The order of the low levels of LiH₂³⁺ (line with spacings R and 2R, R = 1.25 bohr)

Two electrons move in the continuum around fixed nuclei: H(1), Li and H(2) lie on a line in that order, with spacings R and 2R, where R = 1.25. In atomic units Ĥ = h₁ + h₂ + 1/r₁₂, with h = −∇²/2 − 1/r_H(1) − 3/r_Li − 1/r_H(2). Energies omit the nuclear repulsion, 3/1.25 + 3/2.5 + 1/3.75 ≈ 3.867. The point group is C∞v, of whose rotations about the z axis only multiples of 45° are used to sort the states. Levels are numbered 1¹Σ⁺, 2¹Σ⁺, … in each sector. How much of their order can be proved?

Bounds are rounded outwards (lower ones down, upper ones up). Gaps come from the printed numbers.

The states of h below −0.62 are counted by the eigenvalues above 1 of its Birman–Schwinger kernel. Expanding that in 1950 Sturmians, with a bound on the rest, shows that eigenvalue number 31 is at most 0.953, so there are only 30: 10×σ + 6×π + 3×δ + φ. Gaussian orbitals |i⟩ approximate those, and 6×σ + 3×π + δ more allow for correlation. Bounds on their residuals prove h ≥ Σ eᵢ|i⟩⟨i| − 0.62(1 − P), where P projects on all 44. These are the main ones used below, with their radius about the centre of charge, their mean inverse distance from each kind of centre (which shows where they sit) and their e:

orbital | √⟨r²⟩ | ⟨1/r_H(1)⟩ | ⟨1/r_Li⟩ | ⟨1/r_H(2)⟩ | e
1σ | 0.642 | 0.82 | 2.99 | 0.40 | −5.709
2σ | 1.64 | 1.38 | 0.92 | 0.33 | −2.576
3σ | 1.93 | 0.44 | 0.74 | 0.77 | −2.153
1π | 1.60 | 0.63 | 0.85 | 0.36 | −2.077
4σ | 2.4 | 0.43 | 0.56 | 0.82 | −1.572
2π | 2.6 | 0.44 | 0.46 | 0.43 | −1.269
5σ | 2.9 | 0.51 | 0.51 | 0.36 | −1.212
6σ | 3.6 | 0.47 | 0.46 | 0.29 | −1.115

Without repulsion a configuration has its bare energy, the sum of its e. A state with an electron outside P is only known to lie above −5.709 − 0.62 = −6.329, a ceiling on every bound from these orbitals. Bazley's projection restores part of the repulsion: by Cauchy–Schwarz, 1/r₁₂ is at least the operator that is (Q r₁₂ Q)⁻¹ on a set Q of configurations and 0 elsewhere, so that replacement lowers every level. Here Q holds all 1936 products, and the true Ĥ in the same space gives upper bounds (21 s). Each gap is relative to the level's distance below the one-electron ion at −5.708.

level | leading configuration (uncertified) | its bare energy | lower | upper | gap
1¹Σ⁺ | (1σ)² 96% | −5.709 − 5.709 = −11.418 | −9.813 | −9.692 | 3.0%
1³Σ⁺ | 1σ 2σ 97% | −5.709 − 2.576 = −8.285 | −7.568 | −7.556 | 0.65%
2¹Σ⁺ | 1σ 2σ 85% | −5.709 − 2.576 = −8.285 | −7.469 | −7.440 | 1.7%
2³Σ⁺ | 1σ 3σ 95% | −5.709 − 2.153 = −7.862 | −7.329 | −7.324 | 0.31%
3¹Σ⁺ | 1σ 3σ 79% | −5.709 − 2.153 = −7.862 | −7.264 | −7.240 | 1.6%
1³Π | 1σ 1π 94% | −5.709 − 2.077 = −7.786 | −7.097 | −7.086 | 0.80%
1¹Π | 1σ 1π 90% | −5.709 − 2.077 = −7.786 | −7.037 | −7.016 | 1.6%
3³Σ⁺ | 1σ 4σ 92% | −5.709 − 1.572 = −7.281 | −6.804 | −6.791 | 1.2%
4¹Σ⁺ | 1σ 4σ 84% | −5.709 − 1.572 = −7.281 | −6.769 | −6.749 | 1.9%
2³Π | 1σ 2π 92% | −5.709 − 1.269 = −6.978 | −6.566 | −6.556 | 1.2%
2¹Π | 1σ 2π 92% | −5.709 − 1.269 = −6.978 | −6.563 | −6.553 | 1.2%
4³Σ⁺ | 1σ 5σ 80% | −5.709 − 1.212 = −6.921 | −6.509 | −6.500 | 1.1%
5¹Σ⁺ | 1σ 5σ 72% | −5.709 − 1.212 = −6.921 | −6.493 | −6.479 | 1.8%
5³Σ⁺ | 1σ 6σ 88% | −5.709 − 1.115 = −6.824 | −6.476 | −6.466 | 1.3%

The same calculation puts every other level at −6.453 or above, so exactly 5·1 + 2·2 + 5·3 + 2·6 = 36 states lie lower, counting each level's spin and spatial degeneracy. The proved order is 1¹Σ⁺ < 1³Σ⁺ < 2¹Σ⁺ < 2³Σ⁺ < 3¹Σ⁺ < 1³Π < 1¹Π < 3³Σ⁺ < 4¹Σ⁺ < {2³Π, 2¹Π} < 4³Σ⁺ < 5¹Σ⁺ < 5³Σ⁺, with overlapping enclosures in braces.

Separate Temple–Lehmann bounds with correlated Gaussians narrow 1¹Σ⁺ to [−9.70078214, −9.70077778], 1³Σ⁺ to [−7.558620, −7.558093], 2¹Σ⁺ to [−7.44490, −7.44464], 3¹Σ⁺ to [−7.24379, −7.24336] and 1³Π to [−7.09004, −7.08838].

Where one configuration makes up at least half of both a triplet and a singlet of the same symmetry, the best of these enclosures test Hund's rule. The means are those of the pure configuration in each spin:

configuration | levels | ⟨r₁₂⟩ | ⟨1/r₁₂⟩ | singlet − triplet | lower level
1σ 2σ | 1³Σ⁺, 2¹Σ⁺ | 1.53, 1.41 | 0.763, 0.943 | [0.113193, 0.113980] | triplet
1σ 3σ | 2³Σ⁺, 3¹Σ⁺ | 2.02, 1.99 | 0.579, 0.695 | [0.08021, 0.08564] | triplet
1σ 1π | 1³Π, 1¹Π | 1.59, 1.48 | 0.752, 0.887 | [0.05138, 0.07404] | triplet
1σ 4σ | 3³Σ⁺, 4¹Σ⁺ | 2.42, 2.40 | 0.498, 0.550 | [0.022, 0.055] | triplet
1σ 2π | 2³Π, 2¹Π | 2.56, 2.55 | 0.455, 0.461 | [−0.007, 0.013] | undecided
1σ 5σ | 4³Σ⁺, 5¹Σ⁺ | 2.72, 2.69 | 0.477, 0.522 | [0.007, 0.030] | triplet